Raising a lower bound a few operators at a time: one O–H σ bond and one unpaired electron of CH₃O···H···SH with H1 1.08 Å from O and 1.72 Å from S

The reacting complex CH₃O···H···SH, with H1 1.08 Å from O and 1.72 Å from S, in a straight line. We keep 3 electrons in 3 localized ROHF/cc-pVDZ orbitals of the doublet, and freeze the other 32. Filled in the mean field: 1 = σ(H1–O). Half filled: 2 = p(S). Empty: 3 = σ*(H1–O).

Let a_p and b_p remove an up and a down electron from orbital p, and E_pq = a_p†a_q + b_p†b_q. Then H = Σ h_pq E_pq + ½ Σ (pq|rs) (E_pq E_rs − δ_qr E_ps) is defined by these rounded integrals, with h_pq = h_qp and (pq|rs) = (qp|rs) = (rs|pq). Any others are set to zero. That can drop small repulsion integrals, apart from their mean field, which we add to h. With that and the rounding, this H is only a model of the active space. Energies are in millihartree.
h11 = −1886, h22 = −941, h33 = −838, h13 = 61
(11|11) = 828, (11|22) = 224, (11|33) = 673, (22|22) = 479, (22|33) = 276, (33|33) = 652
(13|13) = 169, (23|23) = 5
(11|13) = −98, (22|13) = 38, (33|13) = 4

E₀ is the lowest energy of this finite-basis H for N↑ = 2 up and N↓ = 1 down electrons. Write u_p = a_p†a_p and d_p = b_p†b_p for the occupations. ⟨H⟩ is linear in the moments, the expectation values of normal-ordered products, which make up the reduced density matrices (RDMs). As H is real, we can take the state to be real, so that a product and its adjoint have the same moment. Minimizing ⟨H⟩ over all values of the moments that meet a chosen set of necessary conditions is a semidefinite program, and gives a lower bound (the variational 2-RDM method, or bootstrap).

The N-representability conditions that we impose are:
- Sum rules: ⟨(N↑ − 2)X⟩ = ⟨(N↓ − 1)X⟩ = 0, where X is 1, a_p†a_q or b_p†b_q.
- Box bounds: a product of occupations has a moment between 0 and 1, and any other moment is within ±0.5.
- ⟨A†A⟩ ≥ 0 for each single operator A that is a product of one or two creators or annihilators.
- The square O†O has ⟨O†O⟩ ≥ 0 for every real combination O of the operators in a chosen basis, so that their moment matrix ⟨A†B⟩ is positive semidefinite. It has a block for each way of changing N↑ and N↓: a†a (with b†b and 1), a†b, b†a, aa, ba, bb, a†a†, a†b†, b†b†, a, b, a† and b†. Complete blocks give the P (pair), Q (hole pair) and G (particle–hole) conditions.

This H is small enough to diagonalize, so we do that first. To make a trial state, we take the main kets of the exact lowest state, and optimize and round their amplitudes. This trial state, which we don't normalize, gives an upper bound. In its kets, pq creates the singlet pair a_p†b_q† + a_q†b_p†, pp creates a_p†b_p†, and a lone p creates a_p†.
ψ = 500|11 2⟩ − 42|33 2⟩ + 3|13 2⟩
Its energy is U ≈ −3451.149, and its correlation energy, counted from its first ket, is 14.1. The orbitals hold 1.99, 1.00 and 0.01 electrons. By the gap we mean U minus the lower bound, and by a gain or loss a rise or fall of the lower bound. We also solve with complete blocks beforehand, and use that bound and E₀ to judge our progress and decide when to stop.

We start with an empty basis. The bound is then −4194.

At each step we look for single operators or small groups that would rule out the current minimizer, and shortlist them, mainly by cheap estimates that use ψ. We try each candidate by solving again, and keep the one that raises the bound most per operator. Those that we show or work through are picked afterwards: the winner, and a sample that favours large gains and violations. Choices are made before rounding, and ties or very near ties are broken arbitrarily. Gains, losses and computed bounds follow from the rounded gaps, so a very small gain or loss shows as zero. Moments, matrix entries, weights and other diagnostics are each rounded from unrounded values, so they can disagree in the last digits, or show as zero when small. Numbers are computed in floating point unless they are called proved. Proved bounds are rounded outwards, and the windows between them come from the printed numbers, as do percentages. By the minimizer we mean the optimal moments, taken near their analytic centre if they aren't unique.

The dual solution is a certificate: it writes ⟨H⟩ as the bound plus nonnegative terms, such as weighted squares. A term's slack is its value in ψ, so the slacks add up to the gap and show where the bound, or ψ, falls short. In a tight certificate, an operator's square can therefore have a large weight only if the operator nearly annihilates ψ. A certificate's split into squares isn't unique, so squares that we quote in different places can come from different splits.

Step 1. The gap is 743. We try 22 candidates, and show 9.
(a) The minimizer has ⟨a1†a3⟩ = −0.5 (0.01 in ψ; coefficient 122 in ⟨H⟩, counting every term with this moment) and ⟨d1a1†a3⟩ = 0.5 (0.01 in ψ; coefficient −196 in ⟨H⟩). For A = a1†b1†, B = a3†b1† and C = a1†b3†,
⟨A†A⟩ = 1 − ⟨u1⟩ − ⟨d1⟩ + ⟨u1d1⟩ = 0
⟨A†B⟩ = −⟨a1†a3⟩ + ⟨d1a1†a3⟩ = 1, ⟨B†B⟩ = 1 − ⟨u3⟩ − ⟨d1⟩ + ⟨u3d1⟩ = 0
⟨A†C⟩ = −⟨b1†b3⟩ + ⟨u1b1†b3⟩ = 0.75, ⟨B†C⟩ = ⟨a1†b3†b1a3⟩ = −0.5, ⟨C†C⟩ = 1 − ⟨u1⟩ − ⟨d3⟩ + ⟨u1d3⟩ = 0
So O = A − 0.9B − 0.8C has ⟨O†O⟩ = −3.7, against 0.01 in ψ.
Adding a1†b1†, a1†b3† and a3†b1† would constrain ⟨a1†b3†b1a3⟩, ⟨d1a1†a3⟩, ⟨u1b1†b3⟩ and ⟨a1†a3⟩, whose box-bound terms have slack 169 + 67 + 67 + 35 = 338. They gain 509.
(b) The minimizer has ⟨a1†a3⟩ = −0.5 (0.01 in ψ; coefficient 122 in ⟨H⟩), ⟨d1a1†a3⟩ = 0.5 (0.01 in ψ; coefficient −196 in ⟨H⟩), ⟨u1⟩ = 1, ⟨u3⟩ = 0, ⟨d1⟩ = 1, ⟨u1d1⟩ = 1 and ⟨u3d1⟩ = 0. For O = a1†b1† − a3†b1†,
⟨O†O⟩ = [1 − ⟨u1⟩ − ⟨d1⟩ + ⟨u1d1⟩] + [1 − ⟨u3⟩ − ⟨d1⟩ + ⟨u3d1⟩] − 2[⟨d1a1†a3⟩ − ⟨a1†a3⟩] = 0.00 + 0.00 − 2.00 = −2.00, against 0.01 in ψ.
Adding a1†b1† and a3†b1† would constrain ⟨d1a1†a3⟩ and ⟨a1†a3⟩, whose box-bound terms have slack 67 + 35 = 102. They gain 204.
(c) The minimizer has ⟨a1†b3†b1a3⟩ = −0.5 (0.00 in ψ; coefficient 338 in ⟨H⟩), ⟨u3d3⟩ = 0 and ⟨u3b1†b3⟩ = −0.5. For O = b1†a1 + b1†a3 − 0.7 b3†a3,
⟨O†O⟩ = [⟨u1⟩ − ⟨u1d1⟩] + [⟨u3⟩ − ⟨u3d1⟩] + 0.49[⟨u3⟩ − ⟨u3d3⟩] + 2[⟨a1†a3⟩ − ⟨d1a1†a3⟩] + 1.4⟨a1†b3†b1a3⟩ + 1.4⟨u3b1†b3⟩ = 0.00 + 0.00 + 0.00 − 2.00 − 0.70 − 0.70 = −3.40, against 0.01 in ψ.
Adding b1†a1, b1†a3 and b3†a3 would constrain ⟨a1†b3†b1a3⟩, ⟨d1a1†a3⟩, ⟨a1†a3⟩ and ⟨u3b1†b3⟩, whose box-bound terms have slack 169 + 67 + 35 + 34 = 305. They gain 407.
Gains from other candidates: a1†a3 and b1†b3 → 169; a1†b1, a1†b3 and a3†b3 → 407; b1†a1 and b1†a3 → 204; b3a1 and b1a3 → 169; b3a1, b1a3 and b3a3 → 305; a1†b1† and a1†b3† → 136.
We keep a1†b1†, a1†b3† and a3†b1†. Since a1†b1† puts an electron into the nearly full σ(H1–O), it nearly annihilates ψ, and its square averages to only 0.0070 there. The new certificate has a1†b1† in the square of a1†b1† − 0.55 a1†b3† − 0.48 a3†b1†, with weight 244.

Step 2. The gap is 233.9. We try 22 candidates, and show 10.
(a) The minimizer has ⟨a1†b1†b3a3⟩ = −0.5 (−0.08 in ψ; coefficient 338 in ⟨H⟩), ⟨u1⟩ = 1, ⟨d3⟩ = 0, ⟨u1u3⟩ = 0 and ⟨d1d3⟩ = 0. For O = b1†b3 + 0.4 a3†a1,
⟨O†O⟩ = [⟨d3⟩ − ⟨d1d3⟩] + 0.16[⟨u1⟩ − ⟨u1u3⟩] + 0.8⟨a1†b1†b3a3⟩ = 0.00 + 0.16 − 0.40 = −0.24, against 0.10 in ψ.
Adding a3†a1 and b1†b3 would constrain ⟨a1†b1†b3a3⟩, whose box-bound term has slack 141. They gain 137.6.
(b) The minimizer has ⟨a1†a3⟩ = −0.5 (0.01 in ψ; coefficient 122 in ⟨H⟩), ⟨d3a1†a3⟩ = 0.5 (0.00 in ψ; coefficient 8 in ⟨H⟩), ⟨u3⟩ = 0, ⟨u1d3⟩ = 0 and ⟨u3d3⟩ = 0. For O = a1†b3† − 0.6 a3†b3†,
⟨O†O⟩ = [1 − ⟨u1⟩ − ⟨d3⟩ + ⟨u1d3⟩] + 0.36[1 − ⟨u3⟩ − ⟨d3⟩ + ⟨u3d3⟩] − 1.2[⟨d3a1†a3⟩ − ⟨a1†a3⟩] = 0.00 + 0.36 − 1.20 = −0.84, against 0.36 in ψ.
Adding a3†b3† would constrain ⟨a1†b1†b3a3⟩, ⟨u3b1†b3⟩, ⟨d3a1†a3⟩ and ⟨a1†a3⟩, whose box-bound terms have slack 141 + 33 + 16 + 0 = 190. It gains 155.3.
Gains from other candidates: u3 and b1†b3 → 33.0; a1†b3 and a3†b1 → 154.8; a2†b2 and a3†b3 → 5.0; a2†b3 and a3†b2 → 5.0; b1†a3 and b3†a3 → 33.0; b1a1 and b3a3 → 152.4; b2a1 and b2a3 → 34.0; b3a1 and b3a3 → 34.0.
We keep a3†b3†, which puts a pair into σ*(H1–O). To see why a1†b1† and a3†b3† go together, note that a1†b1†|33 2⟩ = a3†b3†|11 2⟩. These kets have amplitudes −42 and 500 in ψ, so they cancel in a1†b1† + 0.084 a3†b3†. Its square averages to 0 in ψ, against 0.0070 for a1†b1† alone. The new certificate has a3†b3† in the square of a1†b1† + 0.1 a3†b3† − 0.08 a3†b1† − 0.07 a1†b3†, with weight 1708, and its cross terms with a3†b3† supply all of the coefficient 338 of ⟨a1†b1†b3a3⟩ in ⟨H⟩.

Step 3. The gap is 78.6. We try 22 candidates, and show 11.
Terms with most slack, taking at most one from each block: 43(0.5 − ⟨d3a1†a3⟩) has 22; 40(0.5 − ⟨u3b1†b3⟩) has 20; 26(0.5 − ⟨u1b1†b3⟩) has 13.
(a) The minimizer has ⟨d3a1†a3⟩ = 0.5 (0.00 in ψ; coefficient 8 in ⟨H⟩), ⟨d3⟩ = 0, ⟨u1d3⟩ = 0 and ⟨u3d3⟩ = 0. For O = a1†b3 + a3†b3,
⟨O†O⟩ = [⟨d3⟩ − ⟨u1d3⟩] + [⟨d3⟩ − ⟨u3d3⟩] − 2⟨d3a1†a3⟩ = 0.00 + 0.00 − 1.00 = −1.00, against 0.01 in ψ.
Adding a1†b3 and a3†b3 would constrain ⟨d3a1†a3⟩, whose box-bound term has slack 22. They gain 30.8.
(b) The minimizer has ⟨u3b1†b3⟩ = 0.5 (0.00 in ψ; coefficient 8 in ⟨H⟩), ⟨u3d1⟩ = 0 and ⟨a1†b3†b1a3⟩ = 0.00. For O = b3a3 − 0.7 b3a1 − 0.7 b1a3,
⟨O†O⟩ = ⟨u3d3⟩ + 0.49⟨u1d3⟩ + 0.49⟨u3d1⟩ − 1.4⟨d3a1†a3⟩ − 1.4⟨u3b1†b3⟩ + 0.98⟨a1†b3†b1a3⟩ = 0.00 + 0.00 + 0.00 − 0.70 − 0.70 + 0.00 = −1.40, against 0.01 in ψ.
Adding b3a1, b1a3 and b3a3 would constrain ⟨d3a1†a3⟩ and ⟨u3b1†b3⟩, whose box-bound terms have slack 22 + 20 = 42. They gain 63.8.
Gains from other candidates: u1 and b1†b3 → 29.0; a1†a3, b3†b1 and d3 → 59.2; a1†a3 and d3 → 30.7; a2†a3 and b2†b3 → 5.0; a2†b1 and a2†b3 → 32.9; b1†a1 and b3†a1 → 27.6; b1†a3 and b3†a3 → 32.2; a2†b1† and a2†b3† → 32.9; a2†b2† → 5.0.
We keep b3a1, b1a3 and b3a3. Since b3a3 takes an electron from the nearly empty σ*(H1–O), it nearly annihilates ψ, and its square averages to only 0.0070 there. The new certificate has b3a3 in the square of b3a3 − 0.69 b3a1 − 0.69 b1a3, with weight 48.

Step 4. The gap is 14.79. We try 22 candidates, and show 9.
Terms with most slack: 10(0.5 + ⟨a2†b3†b2a3⟩) has 5.0; 10(0.5 + ⟨a2†b2†b3a3⟩) has 5.0; the square of a1†b1† + 0.27 a1†b3† + 0.25 a3†b1† + 0.14 a3†b3† with weight 597 has 1.8.
(a) The minimizer has ⟨a2†b2†b3a3⟩ = −0.5 (0.00 in ψ; coefficient 10 in ⟨H⟩), ⟨d2⟩ = 0.01, ⟨d3⟩ = 0, ⟨u2d3⟩ = 0 and ⟨u3d2⟩ = 0.01. For O = a2†b3 − a3†b2,
⟨O†O⟩ = [⟨d3⟩ − ⟨u2d3⟩] + [⟨d2⟩ − ⟨u3d2⟩] + 2⟨a2†b2†b3a3⟩ = 0.00 + 0.00 − 1.00 = −1.00, against 0 in ψ.
Adding a2†b3 and a3†b2 would constrain ⟨a2†b2†b3a3⟩, whose box-bound term has slack 5.0. They gain 5.00.
(b) The minimizer has ⟨u2d2⟩ = 0.01 and ⟨u3d3⟩ = 0. For O = b2a2 + b3a3,
⟨O†O⟩ = ⟨u2d2⟩ + ⟨u3d3⟩ + 2⟨a2†b2†b3a3⟩ = 0.01 + 0.00 − 1.00 = −0.99, against 0.01 in ψ.
Adding b2a2 would constrain ⟨a2†b2†b3a3⟩, whose box-bound term has slack 5.0. It gains 4.99.
(c) The minimizer has ⟨a2†b3†b2a3⟩ = −0.5 (0.00 in ψ; coefficient 10 in ⟨H⟩), ⟨u3⟩ = 0.01, ⟨u2u3⟩ = 0.01 and ⟨d2d3⟩ = 0. For O = a2†a3 + 0.7 b2†b3 + 0.7 b3†b2,
⟨O†O⟩ = [⟨u3⟩ − ⟨u2u3⟩] + 0.49[⟨d3⟩ − ⟨d2d3⟩] + 0.49[⟨d2⟩ − ⟨d2d3⟩] + 1.4⟨a2†b3†b2a3⟩ + 1.4⟨a2†b2†b3a3⟩ = 0.00 + 0.00 + 0.00 − 0.70 − 0.70 = −1.40, against less than 0.01 in ψ.
Adding a2†a3, b2†b3 and b3†b2 would constrain ⟨a2†b3†b2a3⟩ and ⟨a2†b2†b3a3⟩, whose box-bound terms have slack 5.0 + 5.0 = 10.0. They gain 10.00.
Gains from other candidates: a2†a3 and b3†b2 → 5.00; a3†a1, u3 and b1†b3 → 4.54; a2†b2 and a3†b3 → 5.00; b2†a3 and b3†a2 → 4.93; b1a1 → 4.79; a2†b2† → 4.97.
We keep b2a2, which takes a pair from p(S).

Step 5. The gap is 9.80. We try 22 candidates, and show 10.
Slack in each block or other part of the certificate, leaving out any that rounds to zero: box bounds 5.0, ba 3.0, a†b† 1.8.
Terms with most slack: 10(0.5 + ⟨a2†b3†b2a3⟩) has 5.0; the square of b3a3 − 0.23 b3a1 − 0.23 b1a3 + … with weight 395 has 3.0.
(a) The minimizer has ⟨a2†b3†b2a3⟩ = −0.5 (0.00 in ψ; coefficient 10 in ⟨H⟩), ⟨d2⟩ = 0.01, ⟨d3⟩ = 0, ⟨u2d2⟩ = 0.01 and ⟨u3d3⟩ = 0. For O = a2†b2 − a3†b3,
⟨O†O⟩ = [⟨d2⟩ − ⟨u2d2⟩] + [⟨d3⟩ − ⟨u3d3⟩] + 2⟨a2†b3†b2a3⟩ = 0.00 + 0.00 − 1.00 = −1.00, against less than 0.01 in ψ.
Adding a2†b2 and a3†b3 would constrain ⟨a2†b3†b2a3⟩, whose box-bound term has slack 5.0. They gain 5.00.
(b) The minimizer has ⟨d1a1†a3⟩ = 0.11 (0.01 in ψ; coefficient −196 in ⟨H⟩), ⟨u1d1⟩ = 0.99, ⟨u3d1⟩ = 0, ⟨u3d3⟩ = 0, ⟨u3b1†b3⟩ = 0 and ⟨a1†b1†b3a3⟩ = −0.11. For O = b1a3 − b3a3 − 0.2 b1a1,
⟨O†O⟩ = ⟨u3d1⟩ + ⟨u3d3⟩ + 0.04⟨u1d1⟩ − 2⟨u3b1†b3⟩ − 0.4⟨d1a1†a3⟩ + 0.4⟨a1†b1†b3a3⟩ = 0.000 + 0.000 + 0.040 + 0.000 − 0.044 − 0.044 = −0.048, against 0.012 in ψ.
Adding b1a1 gains 4.80.
(c) The minimizer has ⟨d3⟩ = 0 (0.007 in ψ), ⟨a1†b1†b3a3⟩ = −0.111 (−0.083 in ψ; coefficient 338 in ⟨H⟩), ⟨d1⟩ = 0.99 and ⟨u1d3⟩ = 0. For O = a1†b3 − 0.1 a3†b1,
⟨O†O⟩ = [⟨d3⟩ − ⟨u1d3⟩] + 0.01[⟨d1⟩ − ⟨u3d1⟩] + 0.2⟨a1†b1†b3a3⟩ = 0.0000 + 0.0099 − 0.0222 = −0.0123, against 0.0003 in ψ.
Adding a1†b3 and a3†b1 gains 4.59.
Gains from other candidates: a2†a3 and b2†b3 → 5.00; a1†b1 and a1†b3 → 2.47; b2†a1 and b2†a3 → 1.90; b3a2 and b2a3 → 5.00; a1†b2† and a3†b2† → 1.90; a2†b1† and a2†b3† → 2.47; a2†b3† and a3†b2† → 4.97.
We keep b1a1, which takes a pair from σ(H1–O). Note that b3a3|33 2⟩ = b1a1|11 2⟩. These kets have amplitudes −42 and 500 in ψ, so they cancel in b3a3 + 0.084 b1a1. Its square averages to 0 in ψ, against 0.0070 for b3a3 alone. The new certificate has b1a1 in the square of b3a3 − 0.12 b1a3 − 0.12 b3a1 + 0.09 b1a1, with weight 863, and its cross terms with b1a1 supply 147 of the coefficient 338 of ⟨a1†b1†b3a3⟩ in ⟨H⟩.

Step 6. The gap is 5.00. We try 15 candidates, and show 6.
Terms with most slack: 10(0.5 + ⟨a2†b3†b2a3⟩) has 5.0.
(a) The minimizer has ⟨a2†b3†b2a3⟩ = −0.5 (0.00 in ψ; coefficient 10 in ⟨H⟩), ⟨d2⟩ = 0, ⟨d3⟩ = 0.01, ⟨u2d2⟩ = 0 and ⟨u3d3⟩ = 0.01. For O = a2†b2 − a3†b3,
⟨O†O⟩ = [⟨d2⟩ − ⟨u2d2⟩] + [⟨d3⟩ − ⟨u3d3⟩] + 2⟨a2†b3†b2a3⟩ = 0.00 + 0.00 − 1.00 = −1.00, against less than 0.01 in ψ.
Adding a2†b2 and a3†b3 would constrain ⟨a2†b3†b2a3⟩, whose box-bound term has slack 5.0. They gain 5.00.
(b) The minimizer has ⟨u2d3⟩ = 0.01 and ⟨u3d2⟩ = 0. For O = b3a2 + b2a3,
⟨O†O⟩ = ⟨u2d3⟩ + ⟨u3d2⟩ + 2⟨a2†b3†b2a3⟩ = 0.01 + 0.00 − 1.00 = −0.99, against 0.01 in ψ.
Adding b3a2 and b2a3 would constrain ⟨a2†b3†b2a3⟩, whose box-bound term has slack 5.0. They gain 5.00, though neither helps alone.
Gains from other candidates: a2†a3 and b2†b3 → 5.00; a3†a2 and b3†b2 → 4.94; b2†a2 and b3†a3 → 4.90; a2†b3† and a3†b2† → 4.96.
We keep a2†b2 and a3†b3.

With 11 operators added, the bound is −3451.151 and the gap is 0.002. We stop here, because little is left to gain in this way.

Completing every block, which gives all of P, Q and G, would leave a gap of 0.002. Adding the T1 and T2 conditions as well, ⟨O†O + OO†⟩ ≥ 0 for every cubic O, would leave 0.002.

To see which of the first 5 choices still matter, we take each out of the final basis in turn:
operators | gain when added | loss if removed now
a1†b1†, a1†b3†, a3†b1† | 509 | 226.5
a3†b3† | 155.3 | 3.33
b3a1, b1a3, b3a3 | 63.8 | 73.6
b2a2 | 4.99 | 5.00
b1a1 | 4.80 | 4.80

Call an orbital full if it holds over 1.5 electrons in ψ, empty if under 0.5, and otherwise half-full. This is what the bound loses when a whole class of operators is taken out of the basis, leaving aside the constant and any linear operators:
takes electrons from | puts them into | operators | loss
half-full | half-full | 1 | 5.00
empty | empty | 1 | 5.00
full, full | – | 1 | 4.80
empty, full | – | 2 | 65.9
half-full, half-full | – | 1 | 5.00
empty, empty | – | 1 | 14.72
– | full, full | 1 | 133.0
– | empty, full | 2 | 211.2
– | empty, empty | 1 | 3.33

For a proof in whole numbers, we take the conditions that we chose, and leave out operators or split blocks wherever that loses little. We then search for whole numbers near their sum-of-squares certificate for 20⟨H⟩, by lattice reduction and simulated annealing. Each Gram matrix Z below is given by its lower triangle. It is positive semidefinite, since in Gaussian elimination every pivot is positive, and so Σ Z_AB ⟨A†B⟩ ≥ 0.

a2†b2: 7847
a3†b3: −100 201
Pivots: 7847, 200

b3a3: 17757
b1a3: −493 13266
b3a1: −506 2678 13003
b2a2: 100 0 0 2714
b1a1: 1501 −154 −167 0 129
Pivots: 17757, 13252, 12453, 2713, 0.31

a1†b1†: 22849
a3†b1†: −2566 5231
a1†b3†: −2553 702 5114
a3†b3†: 1879 −187 −174 155
Pivots: 22849, 4943, 4794, 0.12

Sum rules: (N↑ − 2)(−6644 + 3820 u1 + 1520 a1†a3 + 660 u2 + 4760 u3 − 5711 d1 + 1520 b1†b3 + 3351 d2 − 4671 d3) + (N↓ − 1)(−21062 − 707 u1 + 1520 a1†a3 + 10191 u2 − 5995 d1 + 1520 b1†b3 − 10688 d2 − 5053 d3)
Subtract the averages of all these from 20⟨H⟩. For example, these coefficients of 20⟨H⟩ split as follows:
⟨a1†a3⟩: 2440 = 5480 (a†b†) − 3040 (sum rules)
⟨b1†b3⟩: 2440 = 5480 (a†b†) − 3040 (sum rules)
⟨u1b1†b3⟩: −3920 = −334 (ba) − 5106 (a†b†) + 1520 (sum rules)
⟨u2a1†a3⟩: 1520 = 1520 (sum rules)
⟨d1a1†a3⟩: −3920 = −308 (ba) − 5132 (a†b†) + 1520 (sum rules)
⟨a1†b3†b1a3⟩: 6760 = 5356 (ba) + 1404 (a†b†)
⟨a1†b1†b3a3⟩: 6760 = 3002 (ba) + 3758 (a†b†)
⟨d3a1†a3⟩: 160 = −1012 (ba) − 348 (a†b†) + 1520 (sum rules)
⟨u2b1†b3⟩: 1520 = 1520 (sum rules)
The remainder is −67699 − 1325⟨u2⟩ + 30⟨u3⟩ + 1097⟨d2⟩ + 28⟨d3⟩ + 1500⟨u1u3⟩ + 1836⟨u1d2⟩ + 721⟨u1d3⟩ + 1171⟨u2d2⟩ + 674⟨u3d1⟩ + 2169⟨u3d2⟩ + 21163⟨d1d2⟩ + 21128⟨d1d3⟩ + 21161⟨d2d3⟩, which by the box bounds is at least −69024.
So E₀ ≥ −69024/20. The computed bound was −3451.151, so this shorter proof gives up 0.049.

With the trial state, we have proved −3451.200 ≤ E₀ ≤ −3451.148, a window of 0.052, or 0.37% of ψ's correlation energy. Our earlier diagonalization gave E₀ ≈ −3451.150, so the lower bound is off by 0.050 and the upper by 0.002.